Testing the textbook uncertainty estimate for a Coulomb potential with a 1/r³ core in four dimensions

(a) A particle in four dimensions has H = −∇² + V with V = 4/r³ − 8/r (ħ²/2m = 1). E₀ is its lowest energy with angular momentum ℓ = 3. The kinetic energy here is at least 25/⟨r²⟩. Let C be the minimum over s > 0 of F = 25/s² + V(s). Prove or refute the claim E₀ ≥ C.
(b) As in (a), with V = 4/r³ − 36/r.
(c) As in (a), with V = 4/r³ − 60/r.

Bounds, including those on C, are rounded outwards (lower ones down, upper ones up). Gaps and percentages come from the rounded numbers as printed.

(a) Writing ψ = r³Yf(r), with Y a spherical harmonic, makes f a radial function in 10 dimensions, with ∇²f = f″ + 9f′/r and weight r⁹.

Jensen's inequality would settle it if V were convex in r², but −8/r is concave in it. Here F = −8/s + 25/s² + 4/s³, and
  s³(F + 5/8) = 5s³/8 − 8s² + 25s + 4 = (5/8)s(s − 13/2)² + (1/8)(s − 45/8)² + 23/512 ≥ 0
while F(7) = −8/7 + 25/49 + 4/343 = −213/343 < −0.6209. So C is at most that, and at least −5/8 = −0.625.

Take f = φ = r e^(−r), so that f′/φ = 1/r − 1. Averaging over the normalized φ², ⟨rⁿ⁺¹⟩/⟨rⁿ⟩ = (n + 12)/2, so ⟨1/r³⟩ = 4/495, ⟨1/r²⟩ = 2/55 and ⟨1/r⟩ = 2/11. Then
  kinetic = ⟨1 − 2/r + 1/r²⟩ = 1 − 4/11 + 2/55 = 37/55
  potential = ⟨−8/r + 4/r³⟩ = −16/11 + 16/495 = −64/45
and E₀ ≤ 37/55 − 64/45 = −371/495 < −0.7494. That is less than C, so the claim is false.

A valid lower bound. For real W(r), integrating ‖f′ + Wf‖² by parts gives H = A†A + U, with A = d/dr + W and U = V + div W − W², where div W = W′ + 9W/r (it is enough to treat f that vanish near r = 0). As A†A ≥ 0, E₀ ≥ inf U, and a number lies under U if the difference can be written with no negative term. With W = b + a/r, U = −b² + (−2ab + 9b − 8)/r + (8a − a²)/r² + 4/r³, and inf U is largest near a = −0.202 and b = 0.869. For W = 13/15 − 1/(5r),
  div W = 39/(5r) − 8/(5r²) and W² = 169/225 − 26/(75r) + 1/(25r²)
  U = −169/225 + 11/(75r) − 41/(25r²) + 4/r³
  r³(U + 919/1215) = 32r³/6075 + 11r²/75 − 41r/25 + 4 = (r − 9/2)²(32r/6075 + 131/675) + 7/100 ≥ 0
so E₀ ≥ −919/1215 > −0.7564.

So −0.7564 ≤ E₀ ≤ −0.7494, a gap of 0.93% of the binding energy. Numerically (uncertified) E₀ ≈ −0.75097. On the same scale the lower bound misses it by 0.72%, and the upper by 0.21%. C ≈ −0.62449 lies above the numerical E₀ by 17% of that scale.

(b) Jensen's inequality would settle it if V were convex in r², but −36/r is concave in it. Here F = −36/s + 25/s² + 4/s³, and
  s³(F + 59/5) = 59s³/5 − 36s² + 25s + 4 = (59/5)s(s − 8/5)² + (44/25)(s − 3/2)² + 9s/125 + 1/25 ≥ 0
while F(3/2) = −24 + 100/9 + 32/27 = −316/27 < −11.70. So C is at most that, and at least −59/5 = −11.8.

Take f = φ = e^(−3r), so that f′/φ = −3. Averaging over the normalized φ², ⟨rⁿ⁺¹⟩/⟨rⁿ⟩ = (n + 10)/6, so ⟨1/r³⟩ = 3/7 and ⟨1/r⟩ = 2/3. Then
  kinetic = 9
  potential = ⟨−36/r + 4/r³⟩ = −24 + 12/7 = −156/7
and E₀ ≤ 9 − 156/7 = −93/7 < −13.28. That is less than C, so the claim is false.

A valid lower bound. With W = b + a/r, U = −b² + (−2ab + 9b − 36)/r + (8a − a²)/r² + 4/r³, and inf U is largest near a = −0.717 and b = 3.68. For W = 11/3 − 2/(3r),
  div W = 33/r − 16/(3r²) and W² = 121/9 − 44/(9r) + 4/(9r²)
  U = −121/9 + 17/(9r) − 52/(9r²) + 4/r³
  r³(U + 68/5) = 7r³/45 + 17r²/9 − 52r/9 + 4 = (r − 4/3)²(7r/45 + 2096/945) + (3/35)(r − 22/27)² ≥ 0
so E₀ ≥ −68/5 = −13.6.

So −13.60 ≤ E₀ ≤ −13.28, a gap of 2.4% of the binding energy. Numerically (uncertified) E₀ ≈ −13.388. On the same scale the lower bound misses it by 1.6%, and the upper by 0.81%. C ≈ −11.758 lies above the numerical E₀ by 12% of that scale.

(c) Jensen's inequality would settle it if V were convex in r², but −60/r is concave in it. Here F = −60/s + 25/s² + 4/s³, and
  s³(F + 125/4) = 125s³/4 − 60s² + 25s + 4 = (125/4)s(s − 1)² + (5/2)(s − 5/4)² + 3/32 ≥ 0
while F(1) = −60 + 25 + 4 = −31. So C is at most that, and at least −125/4 = −31.25.

Take f = φ = r e^(−6r), so that f′/φ = 1/r − 6. Averaging over the normalized φ², ⟨rⁿ⁺¹⟩/⟨rⁿ⟩ = (n + 12)/12, so ⟨1/r³⟩ = 96/55, ⟨1/r²⟩ = 72/55 and ⟨1/r⟩ = 12/11. Then
  kinetic = ⟨36 − 12/r + 1/r²⟩ = 36 − 144/11 + 72/55 = 1332/55
  potential = ⟨−60/r + 4/r³⟩ = −720/11 + 384/55 = −3216/55
and E₀ ≤ 1332/55 − 3216/55 = −1884/55 < −34.25. That is less than C, so the claim is false.

A valid lower bound. With W = b + a/r, U = −b² + (−2ab + 9b − 60)/r + (8a − a²)/r² + 4/r³, and inf U is largest near a = −1.04 and b = 5.91. For W = 35/6 − 1/r,
  div W = 105/(2r) − 8/r² and W² = 1225/36 − 35/(3r) + 1/r²
  U = −1225/36 + 25/(6r) − 9/r² + 4/r³
  r³(U + 211/6) = 41r³/36 + 25r²/6 − 9r + 4 = (r − 1)²(41r/36 + 37/144) + (99/16)(r − 7/9)² ≥ 0
so E₀ ≥ −211/6 > −35.17.

So −35.17 ≤ E₀ ≤ −34.25, a gap of 2.7% of the binding energy. Numerically (uncertified) E₀ ≈ −34.395. On the same scale the lower bound misses it by 2.3%, and the upper by 0.42%. C ≈ −31.027 lies above the numerical E₀ by 9.8% of that scale.